Bounds on the spin states of two spin-3/2 ions joined by a ligand at 80°

The cluster has eight orbitals and 10 electrons, with model parameters in eV:
- ions A and B: orbitals d₁, d₂ and d₃ at ε = −17; U = 8, J = 1
- ligand L: orbitals x and y at ε = −6; U = 4, J = 1.2
Each atom has Σ εᵢnᵢ + U Σ nᵢ↑nᵢ↓, plus Kanamori's (U − 5J/2)nᵢnⱼ − 2J Sᵢ·Sⱼ + J(c†ᵢ↑c†ᵢ↓cⱼ↓cⱼ↑ + h.c.) for each pair of its orbitals. The hopping −t Σσ (c†ᵢσ cⱼσ + h.c.) has t = 0.64 for A(d₁)–L(x); t = −0.64 for B(d₁)–L(x); t = 0.77 for A(d₁)–L(y) and B(d₁)–L(y); t = −0.1 for A(d₁)–B(d₁).

E(S) is this finite model's lowest energy with total spin S, measured from −84 eV, the rounded minimum without hopping. Which spin is lowest, and how much of the Hilbert space does a proof need?

Bounds are rounded outwards (lower ones down, upper ones up, after a tiny safety margin that can shift even round values). Differences and percentages come from the printed numbers.

Write n(s) for an atom with n electrons and spin s. The atomic multiplets used below are
- A and B: 2(1) at −29; 2(0) at −27; 3(3/2) at −36; 3(1/2) at −33; 4(1) at −33; 4(0) at −31
- L: 2(1) at −11.6; 2(0) at −9.2 and −6.8; 3(1/2) at −12; 4(0) at −12

Sort the states of spin S into classes by the multiplet on each atom, merging classes that differ by a symmetry of the bond pattern. If a state's parts have lengths xₖ, then ⟨H⟩ ≥ Σ fₖxₖ² − 2Σ τₖₗxₖxₗ, where fₖ is class k's atomic energy and τₖₗ, for l < k, is the norm of the hopping between two classes. So this comparison matrix's lowest eigenvalue bounds E(S) from below. H also conserves the parity of the electron count in each of {A(d₁), L(x), L(y), B(d₁)}, A(d₂), A(d₃), B(d₂) and B(d₃), so each parity sector can have its own matrix, and E(S) is at least the least of their bounds. Numerically a lowest state lies in (even, odd, odd, odd, odd) for S = 0 and 3. There the matrix has 13 classes for S = 0 and three classes for S = 3. Hopping within a class lowers f by the amount shown.

class | A L B | f | τ to earlier rows, S = 0 | τ to earlier rows, S = 3 | x² at the bound, S = 0 | true weight
1 | 3(3/2) 4(0) 3(3/2) | 0 | – | – | 0.814 | 0.843
2 | 4(1) 3(1/2) 3(3/2) | 3 | 1.42 to 1, 0.0333 within | 1.42 to 1, 0.100 within | 0.173 | 0.152
3 | 3(1/2) 4(0) 3(1/2) | 6 | – | no such state | 0.00009 | <10⁻⁵
4 | 4(1) 3(1/2) 3(1/2) | 6 | 0.0943 to 2, 1.42 to 3, 0.0333 within | no such state | 0.001 | 0.0001
5 | 4(1) 2(1) 4(1) | 6.4 | 0.818 to 2, 1.16 to 4 | 1.42 to 2 | 0.003 | 0.002
6 | 4(0) 3(1/2) 3(1/2) | 8 | 1.42 to 3, 0.100 to 4, 0.100 within | no such state | <10⁻⁵ | <10⁻⁵
7 | 4(1) 2(1) 4(0) | 8.4 | 1.00 to 4, 1.00 to 6 | no such state | 0.00002 | <10⁻⁵
8 | 4(1) 2(0) 4(1) | 8.8 | 1.16 to 2, 0.818 to 4 | no such state | 0.003 | 0.002
9 | 4(1) 4(0) 2(1) | 10 | 0.163 to 1, 1.16 to 2, 0.115 to 3, 0.818 to 4 | no such state | 0.004 | 0.0006
10 | 4(1) 2(0) 4(1) | 11.2 | 1.16 to 2, 0.818 to 4 | no such state | 0.002 | 0.00008
11 | 4(0) 2(0) 4(0) | 12.8 | 1.42 to 6 | no such state | <10⁻⁵ | <10⁻⁵
12 | 4(0) 4(0) 2(0) | 14 | 0.200 to 3, 1.42 to 6 | no such state | <10⁻⁵ | <10⁻⁵
13 | 4(0) 2(0) 4(0) | 15.2 | 1.42 to 6 | no such state | <10⁻⁵ | <10⁻⁵

With their entries unrounded, the matrices' lowest eigenvalues are at least −0.66373 and −0.61992. Next, keep all states below a cut in f. Alone they give an upper bound. Keeping their coupling to the rest, whose own block is replaced by floors from its comparison matrix, gives a lower bound. For S = 0 the cuts keep 1, 13, 321 and 636 of 1176 states. The last row is a verified diagonalization, and the others took 20 s in all.

method | E(0) | E(1) | E(2) | E(3)
classes by charge alone | ≥ −1.24850 | ≥ −1.25712 | ≥ −0.99981 | ≥ −0.63404
classes by multiplet | ≥ −0.68987 | ≥ −0.89239 | ≥ −0.87955 | ≥ −0.63404
classes by multiplet and parity | ≥ −0.66373 | ≥ −0.76404 | ≥ −0.77017 | ≥ −0.61992
cut at 1 eV | [−0.664, 0.001] | [−0.765, 0.001] | [−0.771, 0.001] | [−0.620, 0.001]
cut at 6 eV | [−0.65717, −0.56363] | [−0.668, −0.563] | [−0.60699, −0.56214] | [−0.60099, −0.56065]
cut at 10 eV | [−0.60419, −0.59764] | [−0.60366, −0.59820] | [−0.60259, −0.59931] | [−0.60099, −0.60098]
cut at 16 eV | [−0.60419, −0.60418] | [−0.60366, −0.60365] | [−0.60259, −0.60258] | [−0.60099, −0.60098]
all states | [−0.604189, −0.604188] | [−0.603655, −0.603654] | [−0.602588, −0.602587] | [−0.600988, −0.600987]

For S = 0 the multiplet bound in the sector shown misses the last row's upper end by 0.059542 eV, or 9.9% of |E(0)|, which measures the gain from hopping. Making the true state's couplings between classes all negative changes nothing, so the slack comes from its parts not attaining the norms and floors. The ground state is a singlet, and the triplet is 0.533 to 0.535 meV higher. Given its upper bound, the rows down to the cut at 10 eV already exclude the other spins shown. Comparing the bounds by multiplet and parity with each other would wrongly favour S = 2. Successive intervals from S = 0 are in the ratio 1 : 2.00 : 3.00, where a Heisenberg coupling gives 1 : 2 : 3 and pure double exchange gives equal ones.

With every hopping scaled, the bound by multiplet and parity and a numerical eigenvector give these brackets.

factor | E(0) | E(1) | E(2) | E(3) | width/|E(0)|
0.25 | [−0.04220, −0.04166] | [−0.0427, −0.0416] | [−0.0427, −0.0415] | [−0.04181, −0.04139] | 1.3%
0.5 | [−0.1687, −0.1630] | [−0.176, −0.162] | [−0.177, −0.162] | [−0.1650, −0.1619] | 3.5%
1.5 | [−1.452, −1.233] | [−1.868, −1.233] | [−1.832, −1.231] | [−1.276, −1.229] | 18%
2 | [−2.492, −1.983] | [−3.448, −1.982] | [−3.231, −1.979] | [−2.054, −1.975] | 26%